Moment hierarchy for a compass–Γ-type model on an eight-coordinated hexagonal net, K = (1, 1), Γ = 0.2

Spins 1/2 with Pauli matrices σ = (X, Y, Z) sit on an infinite eight-coordinated hexagonal net. Its 3D cell has three sites (A1 to A3), and A2(−1,0,0) is A2 shifted by (−1,0,0) cells. Each cell's twelve bonds form two symmetry classes:
class 1, K₁ = 1: x-bonds A1–A2, A1–A2(−1,0,0), A1–A3, A1–A3(0,1,0), A2–A3, A2–A3(1,1,0) (making sheets)
class 2, K₂ = 1: y-bonds A1–A2(0,1,1), A1–A2(0,1,−1), A1–A3(1,1,1), A1–A3(1,1,−1), A2–A3(1,0,1), A2–A3(1,0,−1) (making one-dimensional strands)
H = Σ K σᵞᵢσᵞⱼ + Γ Σ (σᵅᵢσᵝⱼ + σᵝᵢσᵅⱼ) counts each bond once, with Γ = 0.2. Here γ is the bond's own axis, and α and β are the other two. Bound the ground-state energy per site, e.

Bounds and proved ranges are rounded outwards (lower ends down, upper ends up). Gaps and percentages come from the printed numbers.

Let k₁, k₂ be the means of ⟨σᵞσᵞ⟩ over each class and g₁, g₂ those of ⟨σᵅσᵝ + σᵝσᵅ⟩ over each class. Then e = 2k₁ + 2k₂ + 0.4 g₁ + 0.4 g₂. One bond is diagonal in Bell states, with levels −1, −1, 0.6, 1.4. Term by term, e ≥ −4 × 1 = −4.0000.

Any state bounds e from above. These repeat a unit along the given cell vectors, perhaps with commuting or disjoint gates on top, so that interval arithmetic can evaluate them on the infinite lattice.
optimized unit | repeated by | e ≤
six unentangled spins | (1,0,0) (0,1,0) (0,0,2) | −2.0784
six spins with 24 commuting gates exp(−iθSᶻSᶻ), one a bond, in local axes | (1,0,0) (0,1,0) (0,0,2) | −2.1705
one 16-site and one 2-site cluster | (1,1,−2) (1,0,2) (0,1,2) | −2.1324
one 12-site cluster joined by three 4-site gates | (1,2,0) (1,0,0) (0,0,2) | −2.1626

The matrix ⟨P†Q⟩ over any list of operators is positive semidefinite in every state. A ground state averaged over symmetries keeps its energy, so entries can be equated under translations and 12 point operations, and many vanish or coincide by spin symmetries and time reversal. Optimizing over the remaining entries, or moments, is a semidefinite program, whose dual certificate is verified in interval arithmetic. The list is centred on A1, with 1 included, and reach is the sum of an operator's sites' distances from the centre, in bonds. For example, with A1, A2, A2(0,1,1), A3 as sites 0 to 3, the matrix's real part includes
P \ Q | X₀ | X₁ | X₃ | iZ₀Z₁ | iZ₀Z₃
X₀ | 1 | k₁ | k₁ | ⟨Y₀Z₁⟩ | ⟨Y₀Z₃⟩
X₁ | k₁ | 1 | k₁ | ⟨Y₀Z₃⟩ | 0
X₃ | k₁ | k₁ | 1 | 0 | ⟨Y₀Z₁⟩
iZ₀Z₁ | ⟨Y₀Z₁⟩ | ⟨Y₀Z₃⟩ | 0 | 1 | ⟨Z₁Z₃⟩
iZ₀Z₃ | ⟨Y₀Z₃⟩ | 0 | ⟨Y₀Z₁⟩ | ⟨Z₁Z₃⟩ | 1

rung | operators added (how many) | moments | e ≥ | relative gap to −2.1705 | uncertified k₁, k₂, g₁, g₂ | seconds
1 | X, Y, Z to reach 1 (27); H's own bond strings to reach 1 (24) | 84 | −2.3515 | 8.3% | −0.27, −0.86, −0.15, −0.10 | <0.1
2 | X, Y, Z to reach 2 (153); H's own bond strings to reach 2 (30) | 540 | −2.3514 | 8.3% | −0.27, −0.86, −0.14, −0.10 | 0.8
3 | other Pauli strings on bonds to reach 2 (60) | 867 | −2.2070 | 1.7% | −0.14, −0.90, −0.27, −0.03 | 1

Starting from rung 3's −2.2070, each group of operators is either dropped or extended by one shell:
operators | e ≥ if dropped | next reach (how many) | moments | e ≥ if extended
X, Y, Z | −2.3513 | not run | – | –
H's own bond strings | −2.2101 | not run | – | –
other Pauli strings on bonds | −2.3514 | not run | – | –

Rung 3 raises the −4.0000 found by hand to −2.2070, with a separate certificate that isn't printed. So −2.2070 ≤ e ≤ −2.1705, which is 0.0921 to 0.1286 below the unentangled state's −2.0784. Minimizing and maximizing a mean under rung 3 and e ≤ −2.1705 bounds it too.
symmetry-averaged mean | rung 3, uncertified | best trial state | proved range
k₁ | −0.140 | −0.093 | −0.217 to −0.064
k₂ | −0.904 | −0.931 | −0.969 to −0.800
g₁ | −0.268 | −0.301 | not run
g₂ | −0.029 | −0.006 | −0.127 to 0.045

At other values of Γ, rung 3 and a state with commuting gates, its repeating unit and angles chosen afresh for each row, give these bounds, beside the rung's uncertified means:
Γ | e ≥ | e ≤ | relative gap | k₁ | k₂ | g₁ | g₂
−0.4 | −2.3873 | −2.3525 | 1.5% | −0.12 | −0.84 | 0.52 | 0.08
−0.2 | −2.2070 | −2.1703 | 1.7% | −0.14 | −0.90 | 0.27 | 0.03
0 | −2.1501 | −2.1094 | 1.9% | −0.15 | −0.92 | 0.00 | 0.00
0.4 | −2.3873 | −2.3538 | 1.4% | −0.12 | −0.84 | −0.52 | −0.08
0.6 | −2.6769 | −2.6482 | 1.1% | −0.09 | −0.75 | −0.69 | −0.15
1 | −3.4874 | −3.4668 | 0.59% | −0.001 | −0.58 | −0.85 | −0.31